Bottom of the lowest band, from local energies, in a tetragonal lattice with space group P4₂/mnm

A particle in the infinite continuum has H = −∇² + V, where

V = −0.8 C₁ + 0.6 C₂
C₁ = cos x cos z + cos y cos z
C₂ = sin x sin y cos 3z

The coordinates are the phases bᵢ·r of the cell's reciprocal basis, so ∇² = ∂x² + ∂y² + 0.25∂z², with energies in units of ħ²b₁²/2m. Reciprocal vectors G = (h, j, l) have integer entries, and |G|² = h² + j² + 0.25l². Bound the least energy E₀, which is measured from V's mean.

Bounds are rounded outwards (lower ones down, upper ones up). Percentages come from the printed numbers.

Term by term V ≥ −(0.8×2 + 0.6×1) = −2.2, and subdividing the cell proves V ≥ v = −1.61. To improve on E₀ ≥ −1.61, write H = (∇ + ∇S)†·(∇ + ∇S) + ε, with S real and periodic. Here ε = V + ∇²S − |∇S|² is the local energy of exp(−S). The first term is nonnegative and annihilates exp(−S), so min ε ≤ E₀ ≤ max ε (Barta).

Build S from C₁ and C₂. Each symmetrized wave C below has −∇²C = tC, so its coefficient in ∇Cᵢ·∇Cⱼ is that in CᵢCⱼ times (tᵢ + tⱼ − t)/2.

wave | t | size at most
C₁ | 1.25 | 2
C₂ | 4.25 | 1
C₃ = cos 2z | 1 | 1
C₄ = cos x cos y | 2 | 1
C₅ = cos x cos y cos 2z | 3 | 1
C₆ = cos 2x + cos 2y | 4 | 2
C₇ = cos 2x cos 2z + cos 2y cos 2z | 5 | 2
C₈ = sin 2x sin y cos 2z + sin x sin 2y cos 2z | 6 | 2
C₉ = cos 2x cos 2y | 8 | 1
C₁₀ = sin 2x sin y cos 4z + sin x sin 2y cos 4z | 9 | 2
C₁₁ = cos 6z | 9 | 1
C₁₂ = cos 2x cos 6z + cos 2y cos 6z | 13 | 2
C₁₃ = cos 2x cos 2y cos 6z | 17 | 1

C₁² = 1/2 + (1/2) C₃ + C₄ + C₅ + (1/4) C₆ + (1/4) C₇, so |∇C₁|² = 5/8 + (3/8) C₃ + (1/4) C₄ − (1/4) C₅ − (3/16) C₆ − (5/16) C₇
C₁C₂ = (1/4) C₈ + (1/4) C₁₀, so ∇C₁·∇C₂ = −(1/16) C₈ − (7/16) C₁₀
C₂² = 1/8 − (1/8) C₆ + (1/8) C₉ + (1/8) C₁₁ − (1/8) C₁₂ + (1/8) C₁₃, so |∇C₂|² = 17/32 − (9/32) C₆ + (1/32) C₉ − (1/32) C₁₁ + (9/32) C₁₂ − (17/32) C₁₃

For S = s₁C₁ + s₂C₂, ε has mean −0.625 s₁² − 0.53125 s₂², and its terms include C₁ times −0.8 − 1.25 s₁ and C₂ times 0.6 − 4.25 s₂.

The coefficients −0.64 and 12/85 would make ∇²S cancel V. Tuned for a term-by-term estimate, S = −0.44 C₁ + 0.14 C₂ gives
ε = −0.1314125 − 0.25 C₁ + 0.005 C₂ − 0.0726 C₃ − 0.0484 C₄ + 0.0484 C₅ + 0.0418125 C₆ + 0.0605 C₇ − 0.0077 C₈ − 0.0006125 C₉ − 0.0539 C₁₀ + 0.0006125 C₁₁ − 0.0055125 C₁₂ + 0.0104125 C₁₃.
The waves add up to at most 1.0249 in size, so E₀ ≥ −1.157.

Tuned for the true minimum, S = −0.46 C₁ + 0.12 C₂ gives
ε = −0.1399 − 0.225 C₁ + 0.09 C₂ − 0.07935 C₃ − 0.0529 C₄ + 0.0529 C₅ + 0.043725 C₆ + 0.066125 C₇ − 0.0069 C₈ − 0.00045 C₉ − 0.0483 C₁₀ + 0.00045 C₁₁ − 0.00405 C₁₂ + 0.00765 C₁₃.
At (π/2, π/2, π), ε ≈ −0.513, and subdivision proves −0.576 ≤ ε ≤ 0.46 everywhere.

Since min ε is concave in S, it can be maximized numerically, and then proved by subdivision. The listed waves join S in order of their terms' sizes in the last ε above. The shortfall is measured from the upper end of −0.2827 ≤ E₀ ≤ −0.2826, which Ritz's method and a Schur complement give in 588 fully symmetric functions (the ground state is positive, so it has that symmetry).

waves in S | rounded coefficients of C₁, C₂ | E₀ ≥ | relative shortfall | time
C₁ and C₂ | −0.45, 0.11 | −0.562 | 99% | 60 ms
+ C₇, C₁₀ | −0.55, 0.14 | −0.432 | 53% | 0.4 s
+ C₃, C₄, C₆ | −0.57, 0.13 | −0.374 | 32% | 2.5 s
+ C₅, C₈, C₉, C₁₁, C₁₂, C₁₃ | −0.58, 0.13 | −0.350 | 24% | 0.9 s
+ 13 more from the previous row's ε | −0.62, 0.14 | −0.303 | 7.2% | 1.4 s

Add one wave to C₁ and C₂ and optimize again, for six of the eleven others. C₃ with a rounded coefficient of −0.092 gives E₀ ≥ −0.497 (removing 23% of the shortfall), C₅ with −0.063 gives −0.549 (4.7%), C₆ with 0.016 gives −0.488 (26%), C₇ with 0.022 gives −0.473 (32%) and C₁₀ with −0.0043 gives −0.551 (3.9%). C₄ removes little or nothing.

Second-order perturbation theory gives −0.8²×(1/2)/1.25 − 0.6²×(1/8)/4.25 ≈ −0.2666, which is provably too high, by about 5.7% of |E₀|.